How much charge puts NaLi¹³⁺'s 1sσ level at −72?

An electron in ℝ³ has H = −½Δ − λ(11/r_A + 3/r_B) in atomic units, with A and B fixed 0.25 apart. 1sσ is the lowest level with axial angular momentum 0. We enclose the coupling λ at which its energy is −72.

Bounds are rounded outwards (lower ones down, upper ones up), and the denominator ⟨P·WP⟩ is rounded down. Gaps come from the printed bounds.

Put ξ = (r_A+r_B)/0.25, η = (r_B−r_A)/0.25 and ψ = e^(−1.5ξ)P(ξ,η). Times 2r_Ar_B, the equation becomes LP = λWP, with W = 3.5ξ + 2η ≥ 1.5 and
LP = −(ξ²−1)(P_ξξ − 3P_ξ) − 2ξ(P_ξ − 1.5P) − (1−η²)(P_ηη − 2.25P) + 2ηP_η.
L is symmetric for the weight e^(−3ξ), under which ξ and η are independent, with ⟨ξ⟩ = 4/3, ⟨ξ²⟩ = 17/9, ⟨η²⟩ = 1/3, ⟨η⁴⟩ = 1/5, ⟨η⁶⟩ = 1/7, ⟨η⁸⟩ = 1/9 and ⟨η¹⁰⟩ = 1/11.

λ is the lowest eigenvalue of this problem, and Temple's bound needs a floor ρ under the second. The values of 1/λ are the eigenvalues of the attraction relative to −½Δ + 72. For one charge Z they are (1/12)Z times 1 (once), 1/2, 1/3, …, from hydrogen's levels at m = 0. By Weyl's inequality, the sum's second is at most A's second plus B's first. So 1/λ₂ ≤ (11/12)(1/2) + (1/4)(1), and ρ = 24/17 will do. Adding the two top ones already gives λ ≥ 6/7.

L acts as
L(1) = 2.25 + 3ξ − 2.25η²,
L(η) = 4.25η + 3ξη − 2.25η³,
L(η²) = −2 + 8.25η² + 3ξη² − 2.25η⁴,
L(η³) = −6η + 14.25η³ + 3ξη³ − 2.25η⁵,
so P = 6 + 7η + 5η² + 2η³ has LP = 3.5 + 18ξ + 17.75η + 21ξη + 27.75η² + 15ξη² + 12.75η³ + 6ξη³ − 11.25η⁴ − 4.5η⁵ and WP = 21ξ + 12η + 24.5ξη + 14η² + 17.5ξη² + 10η³ + 7ξη³ + 4η⁴.
Then ⟨P·LP⟩/⟨P·WP⟩ ≈ 487.076/489.003, the mean, is between 0.996 and 0.9961, so λ ≤ 0.9961. The residual f = LP − WP is
3.5 − 3ξ + 5.75η − 3.5ξη + 13.75η² − 2.5ξη² + 2.75η³ − ξη³ − 15.25η⁴ − 4.5η⁵.
Averaged over η, f² is about 36.850 − 53.743ξ + 20.876ξ², and its exact coefficients give ⟨f²⟩ ≤ 4.63. The variance is at most ⟨f²/W⟩/⟨P·WP⟩, and W ≥ 1.5 puts that under 4.63/(1.5×489.003) ≤ 0.00632. Temple's bound, mean − variance/(ρ − mean), is λ ≥ 0.996 − 0.00632/(24/17 − 0.9961) ≥ 0.980.

Goerisch's device recovers what W ≥ 1.5 wastes: for any polynomial w, ⟨f²/W⟩ ≤ 2⟨fw⟩ − ⟨Ww²⟩ + ⟨(f−Ww)²⟩/1.5. From 3.09 at w = 0, the best w of degrees (0,1) in ξ and η gives 2.93 (λ ≥ 0.9815), (1,2) gives 1.56 (λ ≥ 0.9883), (1,4) gives 0.872 (λ ≥ 0.9917), (2,6) gives 0.784 (λ ≥ 0.9921) and (4,8) gives 0.772 (λ ≥ 0.9922).

At w = 0, dropping any term but the 6 from 6 + 7η + 5η² + 2η³ leaves [0.17, 1.12] without 7η, [0.50, 1.05] without 5η² and [0.926, 1.001] without 2η³.

Lehmann's method maximizes Temple's bound over all P of given degrees in ξ and η, still with ρ = 24/17. The small w has the same degrees as P, and the large w, which the gap refers to, one more in ξ and two more in η. Each row raises whichever degree turns out to help more.
degrees | λ ≥ (small w) | λ ≥ (large w) | λ ≤ | gap/λ | time
(0,0) | none | 0.678 | 1.179 | 50% | 1 ms
(0,1) | 0.734 | 0.912 | 1.033 | 12% | 2 ms
(0,2) | 0.953 | 0.979 | 0.999 | 2.0% | 3 ms
(0,3) | 0.9850 | 0.9921 | 0.9959 | 0.38% | 4 ms
(0,4) | 0.9887 | 0.9936 | 0.9957 | 0.21% | 6 ms
(1,4) | 0.99462 | 0.99491 | 0.99508 | 0.017% | 20 ms
(1,5) | 0.994781 | 0.994982 | 0.995071 | 0.0089% | 20 ms
(2,5) | 0.9950318 | 0.9950504 | 0.9950599 | 0.00095% | 50 ms
(3,5) | 0.9950518 | 0.9950563 | 0.9950594 | 0.00031% | 0.1 s

By scaling, charges 11 and 3 at the distance 0.25λ have the energy (−72)/λ². By the virial theorem, distance times energy falls as they part, so NaLi¹³⁺ at 0.25 has 1sσ below (−72)/0.99506 ≤ −72.35.